Rydberg blockade on a 17-site patch of the kagome lattice, at detuning Δ = 3

17 atoms sit on a triangular grid of spacing 1 (dots are empty):
 .   1   2   3   4   .
   .   5   .   6   .
 7   8   9  10  11  12
  13   .  14   .  15
 .   .  16  17   .   .
A radius of 1.9 blockades 43 pairs. No such pair may be doubly excited. In units of half the Rabi frequency, H = −Σ σˣᵢ − Δk on the allowed configurations, where k counts excited atoms and Δ = 3. Bound the lowest energy E₀.

Bounds, including those on Hψ/ψ, ⟨k⟩ and the cliques' levels, are rounded outwards (lower ones down, upper ones up) unless marked ≈. Widths come from the printed bounds.

Keeping the blockade only inside the cliques {1,2,5}, {3,4,6}, {7,8,13}, {9,10,14}, {11,12,15}, {16,17} enlarges the space, which can only lower the energy. Each clique is then a superatom whose drive grows as √size, with lowest level −(3 + √(9 + 4×3))/2 > −3.792 and −(3 + √(9 + 4×2))/2 > −3.562, so E₀ ≥ −5×3.792 − 3.562 = −22.522.

Off-diagonal elements are ≤ 0, so E₀ ≥ min Hψ/ψ for any ψ > 0 (Barta). The N(k) configurations with k excitations leave at most F(k) atoms free to be excited. Take ψ = 1.32ᵏ. Then Hψ/ψ (last column) is lowest for an excited set that leaves the most free:
k | N | such a set | its free atoms | F | −k/1.32 − 3k − 1.32F ≥
0 | 1 | {} | {1…17} | 17 | −22.44
1 | 17 | {1} | {3,4,6,7,9…17} | 13 | −20.92
2 | 93 | {1,7} | {3,4,6,9,10,11,12,14,15,16,17} | 11 | −22.04
3 | 206 | {1,3,7} | {9,11,12,14,15,16,17} | 7 | −20.52
4 | 189 | {1,4,7,12} | {9,10,14,16,17} | 5 | −21.64
5 | 67 | {1,3,7,9,17} | {11,12} | 2 | −21.43
6 | 6 | {1,3,7,9,11,17} | {} | 0 | −22.55
So this ψ gives E₀ ≥ −22.55. From above, ψ = 4.4ᵏ weights the rows by N×19.36ᵏ, mostly k = 4 (5.0%), k = 5 (34.6%) and k = 6 (60.0%). The unrounded weights give ⟨k⟩ ≥ 5.544, so E₀ ≤ −(3 + 2/4.4)⟨k⟩ ≤ −19.15.

Now let ψ be any function of k. Barta gives E₀ ≥ −21.75 if every ratio r(k) = ψ(k+1)/ψ(k) has F(k)r(k) ≤ 21.75 − 3k − k/r(k−1). Rounding each down:
  r(0) = 21.75/17 → 1.279
  r(1) = (21.75 − 3 − 1/1.279)/13 → 1.382
  r(2) = (21.75 − 6 − 2/1.382)/11 → 1.3
  r(3) = (21.75 − 9 − 3/1.3)/7 → 1.491
  r(4) = (21.75 − 12 − 4/1.491)/5 → 1.413
  r(5) = (21.75 − 15 − 5/1.413)/2 → 1.605
and finally 21.75 − 18 − 6/1.605 ≈ 0.012 ≥ 0. This is a tridiagonal eigenproblem with squared off-diagonals (k+1)F(k) = 17, 26, 33, 28, 25, 12. Rayleigh's upper bound replaces F(k) by its mean (k+1)N(k+1)/N(k), giving 17, 2²×93/17 ≈ 21.9, 3²×206/93 ≈ 19.9, 4²×189/206 ≈ 14.7, 5²×67/189 ≈ 8.86, 6²×6/67 ≈ 3.22.

Or each excited atom brings its own factor:
atoms | neighbours | factor | true occupation ≈
1, 4 | 1: {2,5,8} | 1.53 | 0.59
7, 12 | 7: {5,8,13} | 1.53 | 0.80
13, 15 | 13: {7,8,9,16} | 0.72 | 0.001
16, 17 | 16: {9,13,14,17} | 1.53 | 0.45
2, 3 | 2: {1,3,5,6,9} | 1.53 | 0.30
8, 11 | 8: {1,5,7,9,13,14} | 1.53 | 0.10
14 | 14: {8,9,10,11,16,17} | 0.72 | 0.001
5, 6 | 5: {1,2,3,7,8,9,10} | 0.72 | <0.0001
9, 10 | 9: {2,5,6,8,10,13,14,16} | 1.53 | 0.45
Of the 579 configurations, none is worse than the first of these three:
  none excited, all free: −12×1.53 − 5×0.72 ≥ −21.960
  {5,6,13,14,15} excited, none free: −15 − 5/0.72 ≥ −21.945
  {2,4,8,10,12,16} excited, none free: −18 − 6/1.53 ≥ −21.922
So E₀ ≥ −21.960, against −22.55 with one factor.

Barta's and Rayleigh's bounds, each optimized separately, with parameters counted after symmetry and widths relative to the 2.2215 that driving provably gains below −18:
  ψ(k), from the two tridiagonal eigenvalues (6 parameters): [−21.7447, −19.2297], 113%
  a factor per excited atom (9 parameters): [−21.9297, −20.0353], 85%
  × a function of k (14 parameters): [−21.3565, −20.0388], 59%
  × a factor per free atom (23 parameters, 0.2 s): [−20.4294, −20.1956], 11%
  × pair factors at distance 2 in the blockade graph (53 parameters, 0.5 s): [−20.2749, −20.2059], 3.1%
  eigenvector (all 579 configurations): [−20.2216, −20.2215]

With 53 parameters, the ψ found by minimizing ⟨H⟩ has min Hψ/ψ ≈ −42.87, while Barta's best ψ has ⟨H⟩ ≈ −20.16.

Eigenvectors also give E₀ ≥ −18.8868 at Δ = 2.75 and −21.577 at 3.25. By concavity in Δ, the ground state's ⟨k⟩ lies between 4(20.2215 − 18.8868) = 5.3388 and 4(21.577 − 20.2215) = 5.422. So a measurement finds one of the 6 maximum independent sets with probability ≥ ⟨k⟩ − 5 ≥ 0.3388 (numerically 0.53).